Two-sided bounds on the ionization energies of carbon suboxide

Carbon suboxide, C₃O₂, has the SMILES O=C=C=C=O, whose order numbers its heavy atoms. It is held planar, with these (y, z) in Å and their images under y → −y and z → −z: O1 (0, −2.45), C2 (0, −1.28), C3 (0, 0). Ĥ is the Coulomb Hamiltonian of 12 electrons (22 more are frozen) in 10 orbitals: 1πu⁴ 1πg⁴ 2πu⁴ of Hartree–Fock (RHF) in cc-pVDZ, and the span of their 4 most occupied MP2 natural virtuals. Its rounded integrals define a finite-basis problem, not the continuum one. Energies are in eV, with totals counted from E(RHF) = −263.299 Eh. The Fock levels are 1πu −18.11, 1πg −17.26, 2πu −11.03 (56% on C3), 2πg 4.01 and 3πu 13.19 (33% on C3). Percentages are uncertified weights of orbitals on atoms and, below, of vectors in excitations i → a of the RHF determinant (only the largest are listed).

ψ is the lowest of 3540 ¹Ag states (in D₂h). Bound the vertical ionization energies I₁ ≤ I₂ ≤ …, counted within each symmetry, to ²B₃u and ²B₃g states of C₃O₂⁺ in the same orbitals, with trial spaces of up to n + 1 holes and n particles (1h, 2h1p, …) and sharp floors under higher levels. Bounds are rounded outwards. Widths are taken from the printed bounds; other table entries, intermediate steps and diagnostics use unrounded values.

As exceptions, the intervals for I + ε and comparisons between bounds come from the printed numbers. In the tables, the Ritz value θ₁ is an upper bound, and so is rounded up.

A converged Temple bound fixes ψ's energy at −4.1012. Counted from there, Ritz values θ_j are upper bounds on I_j. Let W be the Gram matrix of their residuals, with W₁₁ = σ₁². Let β_m be level m + 1, rounded down after an untimed diagonalization and proved by a Cholesky factorization, so that I_(m+1) ≥ β_m. If θ_m < β_m, the eigenvalues of the m×m matrix θ_j δ_jk − W_jk/√((β_m − θ_j)(β_m − θ_k)) are lower bounds on I₁ to I_m (Lehmann; Temple for m = 1).

²B₃u has 6940 states, beginning with 85% 2πu hole, 69% 1πu hole, 80% 1πg 2πu → 2πg and 80% 1πg 2πu → 2πg, and β₁ = 15.40, β₂ = 19.48 and β₃ = 20.45. The bare 2πu hole has θ = 11.033 + 4.101, and 23% of its variance is from 2h1p terms; its largest part is 24% 1πu 1πg 2πu → 2πg 3πu. At 4h3p, θ₁ = 10.448, θ₂ = 15.581, W₁₁ = 12.33, W₂₂ = 12.20 and |W₁₂| = 2.898. Temple gives I₁ ≥ 10.448 − 12.33/(15.40 − 10.448) ≈ 7.95. For m = 2 the diagonal is 10.448 − 12.33/9.032 = 9.08 and 15.581 − 12.20/3.899 = 12.45, and the coupling 2.898/√(9.032×3.899) = 0.488, so I₁ ≥ 9.01 and I₂ ≥ 12.52.
space | size | ms | θ₁ | σ₁ | I₁ ≥ (m = 1) | I₁ ≥ (m = 2) | I₁ ≥ (m = 3) | I₂ without β₁
1h | 2 | 80 | 15.14 | 13.1 | −631 | – | – | ≤ 22.21
2h1p | 38 | 120 | 13.60 | 11.5 | −59.59 | −181 | – | [−8.50, 18.83]
3h2p | 350 | 100 | 10.71 | 5.14 | 5.08 | 4.60 | – | [7.86, 16.16]
4h3p | 1520 | 450 | 10.45 | 3.51 | 7.95 | 9.01 | 6.05 | [12.52, 15.59]
5h4p | 3700 | 4700 | 10.30 | 1.09 | 10.05 | 10.16 | 10.17 | [15.07, 15.43]
6h5p | 5744 | 17000 | 10.284 | 0.564 | 10.221 | 10.248 | 10.252 | [15.345, 15.405]
At 6h5p, m = 3 is 2.0 times as tight as Temple. At 4h3p, m = 3 is 1.8 times looser than Temple.

²B₃g has 6920 states, beginning with 68% 1πg hole, 78% 2πu² → 2πg, 77% 2πu² → 2πg and 76% 2πu² → 2πg, and β₁ = 16.84, β₂ = 17.23 and β₃ = 17.88. The bare 1πg hole has θ = 17.261 + 4.101, and 31% of its variance is from 2h1p terms; its largest part is 18% 1πu 2πu → 2πg. At 4h3p, Temple gives I₁ ≥ 14.718 − 3.125²/(16.84 − 14.718) ≈ 10.11.
space | size | ms | θ₁ | σ₁ | I₁ ≥ (m = 1) | I₁ ≥ (m = 2) | I₁ ≥ (m = 3)
1h | 1 | 51 | 21.37 | 13.6 | – | – | –
2h1p | 37 | 110 | 17.73 | 11.0 | – | – | –
3h2p | 345 | 110 | 15.29 | 6.12 | −8.83 | – | –
4h3p | 1515 | 460 | 14.72 | 3.13 | 10.11 | −49.83 | −9.07
5h4p | 3685 | 4500 | 14.60 | 1.31 | 13.82 | 5.59 | 11.34
6h5p | 5729 | 16000 | 14.576 | 0.455 | 14.483 | 14.497 | 14.512
At 6h5p, m = 3 is 1.5 times as tight as Temple. At 4h3p, m = 2 is 14 times looser than Temple.

The best bounds, including those from β, compare with Koopmans' theorem (ε is the Fock level, as rounded) as follows, for the distinct tabulated levels enclosed to within 2 eV:
state | largest part | I | width/I | Koopmans' −ε | I + ε
1 ²B₃u | 85% 2πu hole | [10.252, 10.284] | 0.31% | 11.03 | [−0.778, −0.746]
1 ²B₃g | 68% 1πg hole | [14.512, 14.576] | 0.44% | 17.26 | [−2.748, −2.684]
2 ²B₃u | 69% 1πu hole | [15.40, 15.405] | 0.032% | 18.11 | [−2.710, −2.705]